Rydberg blockade on a 13-site patch of the triangular lattice, at detuning Δ = 2

13 atoms sit on a triangular grid of spacing 1 (dots are empty):
 .   1   2   .
   3   4   5
 6   7   8   9
  10  11   .
 .  12  13   .
A radius of 1.9 blockades 41 pairs. No such pair may be doubly excited. In units of half the Rabi frequency, H = −Σ σˣᵢ − Δk on the allowed configurations, where k counts excited atoms and Δ = 2. Bound the lowest energy E₀.

Bounds, including those on Hψ/ψ, ⟨k⟩ and the cliques' levels, are rounded outwards (lower ones down, upper ones up). Widths come from the printed bounds.

Keeping the blockade only inside the cliques {1,2,3}, {4,5,8,9}, {6,7,10,11}, {12,13} enlarges the space, which can only lower the energy. Each clique is then a superatom whose drive grows as √size, with lowest level −(2 + √(4 + 4×4))/2 > −3.237, −(2 + √(4 + 4×3))/2 = −3 and −(2 + √(4 + 4×2))/2 > −2.733, so E₀ ≥ −2×3.237 − 3 − 2.733 = −12.207.

Off-diagonal elements are ≤ 0, so E₀ ≥ min Hψ/ψ for any ψ > 0 (Barta). The N(k) configurations with k excitations leave at most F(k) atoms free to be excited. Take ψ = 0.94ᵏ. Then Hψ/ψ (last column) is lowest for an excited set that leaves the most free:
k | N | such a set | its free atoms | F | −k/0.94 − 2k − 0.94F ≥
0 | 1 | {} | {1…13} | 13 | −12.22
1 | 13 | {9} | {1,2,3,6,7,10,12,13} | 8 | −10.59
2 | 37 | {2,9} | {6,7,10,12,13} | 5 | −10.83
3 | 27 | {1,6,9} | {12,13} | 2 | −11.08
4 | 6 | {1,6,8,12} | {} | 0 | −12.26
So this ψ gives E₀ ≥ −12.26. From above, ψ = 2.1ᵏ weights the rows by N×4.41ᵏ ≈ 1, 57.3, 720, 2316, 2269. The unrounded weights give ⟨k⟩ ≥ 3.267, so E₀ ≤ −(2 + 2/2.1)⟨k⟩ ≤ −9.64.

Now let ψ be any function of k. Barta gives E₀ ≥ −11.28 if every ratio r(k) = ψ(k+1)/ψ(k) has F(k)r(k) ≤ 11.28 − 2k − k/r(k−1). Rounding each down:
  r(0) = 11.28/13 → 0.867
  r(1) = (11.28 − 2 − 1/0.867)/8 → 1.015
  r(2) = (11.28 − 4 − 2/1.015)/5 → 1.061
  r(3) = (11.28 − 6 − 3/1.061)/2 → 1.226
and finally 11.28 − 8 − 4/1.226 ≈ 0.017 ≥ 0. This is a tridiagonal eigenproblem with squared off-diagonals (k+1)F(k) = 13, 16, 15, 8. Rayleigh's upper bound replaces F(k) by its mean (k+1)N(k+1)/N(k), giving 13, 2²×37/13 ≈ 11.4, 3²×27/37 ≈ 6.57, 4²×6/27 ≈ 3.56.

Or each excited atom brings its own factor:
atoms | neighbours | factor | true occupation ≈
9 | 9: {4,5,8,11} | 1.16 | 0.77
12 | 12: {7,10,11,13} | 1.16 | 0.39
13 | 13: {8,10,11,12} | 1.16 | 0.39
1 | 1: {2,3,4,5,7} | 1.16 | 0.38
2 | 2: {1,3,4,5,8} | 1.16 | 0.39
6 | 6: {3,4,7,10,11} | 1.16 | 0.75
5 | 5: {1,2,4,7,8,9} | 0.55 | 0.004
3 | 3: {1,2,4,6,7,8,10} | 0.55 | 0.005
10 | 10: {3,6,7,8,11,12,13} | 0.27 | 0.004
11 | 11: {4,6…10,12,13} | 0.55 | 0.0003
4 | 4: {1,2,3,5…9,11} | 0.27 | 0.0003
7 | 7: {1,3,4,5,6,8,10,11,12} | 1.16 | 0.05
8 | 8: {2,3,4,5,7,9,10,11,13} | 1.16 | 0.05
Of the 84 configurations, none is worse than the first of these three:
  none excited, all free: −8×1.16 − 3×0.55 − 2×0.27 ≥ −11.470
  {3,5,11} excited, none free: −6 − 3/0.55 ≥ −11.455
  {2,7,9,13} excited, none free: −8 − 4/1.16 ≥ −11.449
So E₀ ≥ −11.470, against −12.26 with one factor.

Barta's and Rayleigh's bounds, each optimized separately, with parameters counted after symmetry and widths relative to the 2.4425 that driving provably gains below −8:
  ψ(k), from the two tridiagonal eigenvalues (4 parameters): [−11.2731, −9.7256], 63%
  a factor per excited atom (13 parameters): [−11.4534, −10.4082], 43%
  × a function of k (16 parameters): [−10.9650, −10.4110], 23%
  × a factor per free atom (29 parameters): [−10.5834, −10.4389], 5.9%
  × pair factors at distance 2 in the blockade graph (58 parameters, 0.1 s): [−10.4771, −10.4420], 1.4%
  eigenvector (all 84 configurations): [−10.4426, −10.4425]

Eigenvectors also give E₀ ≥ −9.6623 at Δ = 1.75 and −11.2529 at 2.25. By concavity in Δ, the ground state's ⟨k⟩ lies between 4(10.4425 − 9.6623) = 3.1208 and 4(11.2529 − 10.4425) = 3.2416. So a measurement finds one of the 6 maximum independent sets with probability ≥ ⟨k⟩ − 3 ≥ 0.1208 (numerically 0.41).